Energy bounds for the spin-½ Heisenberg–Ising chain with bonds from the substitution A → AB, B → BABA

An infinite chain has spins Sₙ of length ½ (ħ = 1). A bond of type A adds Sₙ·Sₙ₊₁ to H, and one of type B adds 0.75 SᶻₙSᶻₙ₊₁. The letters are those of the infinite word that A → AB, B → BABA generates. Bound the ground-state energy per site, e.

Bounds are rounded outwards (lower ones down, upper ones up). Gaps come from the printed bounds.

The word begins ABBABABABAABBABAABBABAAB. The letter counts transform by [[1, 2], [1, 2]], with leading eigenvalue 3, so A and B have frequencies 1/2 and 1/2. Counting longer words in the substituted ones gives theirs likewise. Share each term equally among the windows of three spins that hold it. H is the sum of the windows' operators, so e is at least the mean of their lowest levels.

bonds | frequency | operator | lowest level
AA | 1/8 | 0.5 S₁·S₂ + 0.5 S₂·S₃ | −0.5
AB | 3/8 | 0.5 S₁·S₂ + 0.375 Sᶻ₂Sᶻ₃ | −(4 + √73)/32 ≈ −0.3920
BA | 3/8 | 0.375 Sᶻ₁Sᶻ₂ + 0.5 S₂·S₃ | −(4 + √73)/32 ≈ −0.3920
BB | 1/8 | 0.375 Sᶻ₁Sᶻ₂ + 0.375 Sᶻ₂Sᶻ₃ | −0.1875

So e ≥ −0.3800.

On four spins equal shares give −0.3753. Shares may depend on the word, if they still add up along the chain. These optimized and rounded ones do better:

bonds | frequency | operator | lowest level
AAB | 1/8 | 0.4 S₁·S₂ + 0.5 S₂·S₃ + 0.35 Sᶻ₃Sᶻ₄ | −0.5108
ABA | 1/4 | 0.1 S₁·S₂ + 0.1 Sᶻ₂Sᶻ₃ + 0.1 S₃·S₄ | −(2 + √17)/40 ≈ −0.1531
ABB | 1/8 | 0.1 S₁·S₂ + 0.4 Sᶻ₂Sᶻ₃ + 0.05 Sᶻ₃Sᶻ₄ | −(3 + 4√5)/80 ≈ −0.1493
BAA | 1/8 | 0.3 Sᶻ₁Sᶻ₂ + 0.5 S₂·S₃ + 0.4 S₃·S₄ | −0.5018
BAB | 1/4 | 0.3 Sᶻ₁Sᶻ₂ + 0.8 S₂·S₃ + 0.35 Sᶻ₃Sᶻ₄ | −(16 + √1193)/80 ≈ −0.6317
BBA | 1/8 | 0.4 Sᶻ₂Sᶻ₃ + 0.1 S₃·S₄ | −(1 + 2√5)/40 ≈ −0.1368

So e ≥ −0.3586.

On five spins equal shares give −0.3640. These optimized and rounded ones do better:

bonds | frequency | operator | lowest level
AABA | 1/24 | 0.4 S₁·S₂ + 0.5 S₂·S₃ + 0.3 Sᶻ₃Sᶻ₄ + 0.05 S₄·S₅ | −0.5211
AABB | 1/12 | 0.4 S₁·S₂ + 0.6 S₂·S₃ + 0.75 Sᶻ₃Sᶻ₄ | −0.6345
ABAA | 1/8 | 0.1 S₁·S₂ + 0.45 Sᶻ₂Sᶻ₃ + 0.55 S₃·S₄ + 0.4 S₄·S₅ | −0.5970
ABAB | 1/8 | 0.1 S₁·S₂ + 0.3 Sᶻ₂Sᶻ₃ + 0.55 S₃·S₄ + 0.15 Sᶻ₄Sᶻ₅ | −0.4994
ABBA | 1/8 | 0.35 Sᶻ₃Sᶻ₄ + 0.25 S₄·S₅ | −(5 + √149)/80 ≈ −0.2151
BAAB | 1/8 | 0 | 0
BABA | 5/24 | 0.15 Sᶻ₁Sᶻ₂ + 0.3 S₂·S₃ + 0.15 Sᶻ₃Sᶻ₄ + 0.05 S₄·S₅ | −0.2723
BABB | 1/24 | 0.15 Sᶻ₁Sᶻ₂ + 0.4 S₂·S₃ + 0.6 Sᶻ₃Sᶻ₄ | −(8 + √481)/80 ≈ −0.3741
BBAB | 1/8 | 0.25 Sᶻ₂Sᶻ₃ + 0.35 S₃·S₄ + 0.15 Sᶻ₄Sᶻ₅ | −(7 + 2√65)/80 ≈ −0.2891

So e ≥ −0.3470.

From above, cut the chain into blocks in symmetrized ground states, so that cut bonds average to zero. For example, open blocks have ground energies −0.750 for A, −0.188 for B, −1.139 for AAB, −1.517 for ABA, −0.972 for ABB and −0.875 for BAB. Optimized cuts give e ≤ −0.296 for blocks of up to 2 spins, −0.326 for 4, −0.3322 for 6, −0.3336 for 8, −0.3349 for 10, −0.3362 for 12 and −0.3371 for 14. With up to six, the main blocks are AABBA (42% of the spins), ABABA (25%) and AABAB (25%). After 6 substitutions A and B become blocks of 486 and 972 spins that tile the chain with the frequencies of A and B. On them, matrix-product states of bond dimension 16 have energies of at most −165.02 and −330.56, so the mean energy over the mean length gives e ≤ −0.3399.

In the optimized lower bounds below, each window may pass to the next any operator on their common spins, which can beat the shares printed above. A gap is the distance to −0.3399, as a fraction of |e| ≈ 0.3399.

spins | words | equal shares | gap | optimized | gap | time
3 | 4 | −0.3800 | 12% | −0.380 | 12% | 0.1 s
4 | 6 | −0.3753 | 10% | −0.355 | 4.4% | 0.3 s
5 | 9 | −0.3640 | 7.1% | −0.3449 | 1.5% | 0.7 s
6 | 12 | −0.360 | 5.9% | −0.3419 | 0.59% | 2 s

Hence −0.3419 ≤ e ≤ −0.3399. The lower bound comes from the optimized windows of six spins in this table, by a separate certificate that is not printed.